Exact dimer ground states of a spin-(1, 1, ½, ½) chain with two dimers per cell

Each cell n ∈ ℤ has spins aₙ, bₙ, cₙ and dₙ of lengths 1, 1, ½ and ½ (ħ = 1), in that order. With Tₙ = aₙ + bₙ and Uₙ = cₙ + dₙ,

H = D + λV, D = Σₙ [0.5 Tₙ² + Uₙ²], V = Σₙ [aₙ₊₁·Tₙ + aₙ·Uₙ].

Singlets on these dimers have energy 0. Bracket the range −λ₋ ≤ λ ≤ λ₊ in which no state is lower.

Bounds are rounded outwards (lower ones down, upper ones up). Percentages come from the printed bounds.

If C is a spin, or a sum of spins, outside a dimer of total spin T, and has length at most ℓ, then −r T²/2 ≤ C·T ≤ ℓ T²/2, with r = 1 for ℓ = ½ and ℓ + 1 otherwise, the triplet being the worst case. H ≥ 0 as long as each dimer's term in D pays for its terms in λV.

For λ > 0, the terms of V, grouped by dimer, obey aₙ₊₁·Tₙ ≥ −2 Tₙ²/2 and aₙ·Uₙ ≥ −2 Uₙ²/2, so λ₊ ≥ 1/2. H is also the sum of the translates of

0.375 T₁² + 0.125 T₂² + U₁² + λ[a₂·T₁ + a₁·U₁],

which on a₁…b₂ first turns negative at |λ| = 0.9891 for total spin 0, 0.5501 for 1, 0.8597 for 2 and 1.5924 for 3 (and no sooner for any other), so λ₊ ≥ 0.55.

Any state with ⟨λV⟩ < 0 wins once |λ| > ⟨D⟩/|⟨V⟩|. Trial states that gained little or nothing are left out. As a product state that repeats every cell, couple b₁ with a₂ to a singlet, so that ⟨b₁·a₂⟩ = −2; couple c₁ with d₁ to a singlet, so that ⟨c₁·d₁⟩ = −3/4. Per cell this has ⟨D⟩ = 2 and ⟨V⟩ = −2, so λ₊ ≤ 1. Matrix-product states of bond dimension χ give λ₊ ≤ 0.8971/1.1142 ≤ 0.8052 (χ = 4), 0.7497/1.0239 ≤ 0.7323 (χ = 8) and 0.7132/1.0110 ≤ 0.7055 (χ = 16). Sharing each term among its copies in a cluster, equally or optimally, gives these lower bounds on λ₊:

best cluster tried of each length | equal shares | optimized | short of 0.7055 by | time
a₁…a₂ | 0.4999 | 0.4999 | 29% | 0.03 s
a₁…b₂ | 0.4999 | 0.550 | 22% | 0.04 s
a₁…c₂ | 0.4999 | 0.550 | 22% | 0.06 s
a₁…d₂ | 0.4999 | 0.550 | 22% | 0.1 s
a₁…a₃ | 0.4999 | 0.649 | 8.0% | 1 s
d₁…a₄ | 0.4999 | 0.649 | 8.0% | 6 s

So 0.649 ≤ λ₊ ≤ 0.7055. The lower bound comes from the row a₁…a₃, and the upper from the state with χ = 16, by separate certificates that are not printed.

For λ < 0, the terms of −V, grouped by dimer, obey −aₙ₊₁·Tₙ ≥ −Tₙ²/2 and −aₙ·Uₙ ≥ −Uₙ²/2, so λ₋ ≥ 1.

As a product state that repeats every cell, couple c₁ with d₁ to a singlet, so that ⟨c₁·d₁⟩ = −3/4; point a₁, b₁ up. Per cell this has ⟨D⟩ = 3 and ⟨V⟩ = 2, so λ₋ ≤ 3/2. The best state of a finite run, with singlets elsewhere, gives λ₋ ≤ 1.3861 on a₁…b₂ (total spin 1). Matrix-product states give λ₋ ≤ 1.6467/1.2732 ≤ 1.2934 (χ = 4), 0.81567/0.73031 ≤ 1.1169 (χ = 8), 0.69477/0.63545 ≤ 1.0934 (χ = 16) and 0.66574/0.61094 ≤ 1.0897 (χ = 32). Clusters give these lower bounds on λ₋:

best cluster tried of each length | equal shares | optimized | short of 1.0897 by | time
a₁…a₂ | 0.9999 | 0.9999 | 8.2% | 0.02 s
d₁…a₃ | 0.9999 | 0.9999 | 8.2% | 0.03 s
c₁…a₃ | 0.9999 | 0.9999 | 8.2% | 0.03 s
b₁…a₃ | 0.9999 | 0.9999 | 8.2% | 0.09 s
a₁…a₃ | 0.9999 | 1.022 | 6.2% | 1 s
d₁…a₄ | 0.9999 | 1.022 | 6.2% | 5 s

So 1.022 ≤ λ₋ ≤ 1.0897. The lower bound comes from the row a₁…a₃, and the upper from the state with χ = 32, by separate certificates that are not printed.